Rabi model with a Stark term: seventh level of a sector

A doublet (σz = ±1, σ₊ = σ₋† = |↑⟩⟨↓|) couples to an untruncated oscillator a. In units of a's quantum,
H = a†a + 1.5σz + 0.1σz a†a + 0.4(a + a†)(σ₊ + σ₋).
Enclose the seventh-lowest eigenvalue E among the states that H connects to |0,↓⟩ (no quanta).

Bounds are rounded outwards (lower ones down, upper ones up). Gaps and percentage errors come from the printed numbers.

aσ₊ annihilates |0,↓⟩, and a†σ₊ and a†σ₋ alternately generate |0,↓⟩, |1,↑⟩, |2,↓⟩, |3,↑⟩, |4,↓⟩, …. In this chain d(n) = ⟨n|H|n⟩ and β(n) = ⟨n−1|H|n⟩², counting sites from 0.
|2j,↓⟩: d(2j) = 2j − 1.5 − 0.1(2j) = 1.8j − 1.5, β(2j) = 0.16(2j).
|2j+1,↑⟩: d(2j+1) = (2j+1) + 1.5 + 0.1(2j+1) = 2.2j + 2.6, β(2j+1) = 0.16(2j+1).
Thus d = −1.5, 2.6, 0.3, 4.8, 2.1, 7, 3.9, 9.2, … and β = 0, 0.16, 0.32, 0.48, 0.64, 0.8, 0.96, 1.12, ….

For any weight q > 0, a link can lower the energy by at most qψ(n)² + (β/q)ψ(n−1)², by a completed square. So H ≥ diag R, with R(n) = d(n) − q(n) − β(n+1)/q(n+1) and q(0) = 0. For the tail, q(2j) = 0.2(2j) and q(2j+1) = 0.5(2j+1) give
R(2j) = 1.8j − 1.5 − 0.2(2j) − 0.32 = 1.4j − 1.82,
R(2j+1) = 2.2j + 2.6 − 0.5(2j+1) − 0.8 = 1.2j + 1.3.
Beyond site 12, R(n) ≥ R(14) = 7.98 ≥ x = 5.166, so there the pivots of H − x, eliminated inwards by p(n) = d(n) − x − β(n+1)/p(n+1), are at least q(n). From q(13) = 6.5, rounding down:
p(12): 4.134 − 2.08/6.5 → 3.814
p(11): 8.434 − 1.92/3.814 → 7.93
p(10): 2.334 − 1.76/7.93 → 2.112
p(9): 6.234 − 1.6/2.112 → 5.476
p(8): 0.534 − 1.44/5.476 → 0.271
p(7): 4.034 − 1.28/0.271 → −0.69
p(6): −1.266 + 1.12/0.69 → 0.357
p(5): 1.834 − 0.96/0.357 → −0.856
p(4): −3.066 + 0.8/0.856 → −2.132
p(3): −0.366 + 0.64/2.132 → −0.066
p(2): −4.866 + 0.48/0.066 → 2.406
p(1): −2.566 − 0.32/2.406 → −2.7
p(0): −6.666 + 0.16/2.7 → −6.607
With six negative pivots, Sylvester's law of inertia allows at most six levels below x, so E ≥ 5.166.

Cutting the chain after site 12 can only raise each level (Ritz). At x = 5.168, rounding up:
p(12): 4.132 → 4.132
p(11): 8.432 − 1.92/4.132 → 7.968
p(10): 2.332 − 1.76/7.968 → 2.112
p(9): 6.232 − 1.6/2.112 → 5.475
p(8): 0.532 − 1.44/5.475 → 0.269
p(7): 4.032 − 1.28/0.269 → −0.726
p(6): −1.268 + 1.12/0.726 → 0.275
p(5): 1.832 − 0.96/0.275 → −1.658
p(4): −3.068 + 0.8/1.658 → −2.585
p(3): −0.368 + 0.64/2.585 → −0.12
p(2): −4.868 + 0.48/0.12 → −0.868
p(1): −2.568 + 0.32/0.868 → −2.199
p(0): −6.668 + 0.16/2.199 → −6.595
Seven are negative, so E < 5.168.

Likewise, with more digits and enough sites to converge, for levels 1 to 8:
level | uncoupled | lower | upper
1 | −1.5 | −1.5405 | −1.5404
2 | 0.3 | 0.0692 | 0.0693
3 | 2.1 | 1.7403 | 1.7404
4 | 2.6 | 2.7590 | 2.7591
5 | 3.9 | 3.4427 | 3.4428
6 | 4.8 | 5.0932 | 5.0933
7 | 5.7 | 5.1670 | 5.1671
8 | 7 | 6.8976 | 6.8977
Levels 6 and 7 stay at least 0.0737 apart.

Levels 6 to 8 have the mean spacing D ≈ 0.902. Each row is a separate certificate, whose pivots keep more digits than the worked ones.
last site kept | lower (pivots) | upper (chain cut there) | gap/D | time
6 | 3.78 (tail) | 7.43 | 4.0 | 4 ms
7 | 3.78 (tail) | 7.40 | 4.0 | 3 ms
9 | 5.165 | 5.195 | 0.033 | 3 ms
10 | 5.1655 | 5.1699 | 0.0049 | 3 ms
12 | 5.167001 | 5.167018 | 1.9e-5 | 3 ms
14 | 5.167007792 | 5.167007814 | 2.4e-8 | 4 ms
(tail): set by the least R further out.

The uncertified eigenvector's largest weights are 83.3% on |8,↓⟩, 4.7% on |7,↑⟩ and 4.0% on |9,↑⟩, with ⟨a†a⟩ ≈ 7.77 and ⟨σz⟩ ≈ −0.747. Second-order perturbation theory about site 8 gives 5.7 − 1.28/3.5 − 1.44/5.7 ≈ 5.0817, which is too low by 9.5% of D.